Vibrational levels v = 0 to 3 of ²⁶Mg²⁰³Tl

The ²Π state of ²⁶Mg²⁰³Tl, not rotating and with electron spin ignored, is modelled in cm⁻¹ on the whole line by

H = −1.647 d²/dx² + V, V = 2195y² + 100y³ − 80y⁴ − 40y⁵ + 40y⁶, y = 1 − e⁻ˣ < 1.

Here x = 1.5(r − 3.061) for a bond length r in Å, and the reduced mass 23.034 u gives the kinetic coefficient K = 1.647. V was fitted to CCSD(T)/def2-TZVPP energies from 2.71 to 3.81 Å (rms error 0.4 cm⁻¹ about its unrounded minimum) and made to keep a single well outside that range; the rounded numbers define H.

Enclose the eigenvalues E₀ < … < E₃. Could a single Morse curve have these 4 levels? All claims are about this model, not about experiment.

Bounds, including derived ones and any figure marked "at least", are rounded outwards (lower ones down, upper ones up). Unless stated otherwise, widths and differences come from the printed numbers.

A lower bound on E₃ from a trial function needs one on E₄ first. The Morse curve M = 2130(y + 0.008)² − 4 lies under V, since V − M ≈ 3.864 − 34.08y + 65y² + 100y³ − 80y⁴ − 40y⁵ + 40y⁶ is never negative for y ≤ 1 (Sturm's theorem). Its levels, 119.4063(v + ½) − 1.647(v + ½)² − 4, are lower bounds by the min–max principle: E₀ ≥ 55.2, E₁ ≥ 171.4, E₂ ≥ 284.2, E₃ ≥ 393.7 and E₄ ≥ 499.9.

As trial functions take φ_v = exp(−(35.99 − v)x − 36.4e⁻ˣ) L_v^(71.98 − 2v)(72.8e⁻ˣ), with L a Laguerre polynomial. They are the eigenfunctions of a Morse curve close to 2182.2(y + 0.00247)², and their mean energies ε and variances σ² are rational. Kato's inequalities, ε − σ²/(β − ε) ≤ E_v ≤ ε + σ²/(ε − α) for E_(v−1) ≤ α < ε < β ≤ E_(v+1), pass each level's best bound so far to its neighbour. Going down, the first step is 400.91495 − 3.3483/(499.9 − 400.91495) for E₃. Going up from E₀ ≤ 59.6939, the first step is 176.68334 + 1.3585/116.98944 for E₁.

v | ε | σ² | lower | upper
0 | 59.69386 | 0.7782 | 59.6872 | 59.6939
1 | 176.68334 | 1.3585 | 176.6713 | 176.6950
2 | 290.42418 | 1.5837 | 290.4098 | 290.4382
3 | 400.91495 | 3.3483 | 400.8811 | 400.9453

Lehmann's method uses all functions at once: if (H − λ)(H − 499.9) is negative on a j-dimensional space, at least j levels lie between λ and 499.9, and as at most 4 lie below that, E_(4−j) > λ. Take exp(−(32.99 + k)x − 36.4e⁻ˣ) for k = 0, …, N − 1, which span φ₀ to φ₃ at N = 4. With Ritz values from above, the widths, in parts per million of the fundamental (117.0 cm⁻¹), are as follows. The first row is the table above, and the others are taken before rounding. Only the first row's time includes optimizing the exponents.

functions | E₀ | E₁ | E₂ | E₃ | time
one each | 57 | 200 | 240 | 550 | 500 ms
N = 4 | 1.5 | 13 | 53 | 270 | 6 ms
N = 8 | <0.001 | <0.001 | 0.0023 | 0.055 | 9 ms
N = 12 | <0.001 | <0.001 | <0.001 | <0.001 | 10 ms

Combining the same 4 functions divides the width by 38 for E₀, and by 2.0 for E₃. For v = 1, ε is provably below E_v (by 0.0015), so the mean alone would have been a false upper bound. The best of these enclosures for ²⁶Mg²⁰³Tl, rounded outwards, are:

v | E_v | E_v − 2E_(v−1) + E_(v−2)
0 | [59.68835, 59.68836] | –
1 | [176.68487, 176.68488] | –
2 | [290.42249, 290.42250] | [−3.25892, −3.25888]
3 | [400.90261, 400.90262] | [−3.25752, −3.25748]

A Morse spectrum has equal second differences, so these levels are not one. Extrapolating it from the lowest three gives 3E₂ − 3E₁ + E₀ for v = 3. That lies in [400.90118, 400.90125], and is too low by at least 0.0013 cm⁻¹.

Gaps and ratios use the printed bounds unless stated. Intermediate decimals and uncertified values are each rounded from full precision.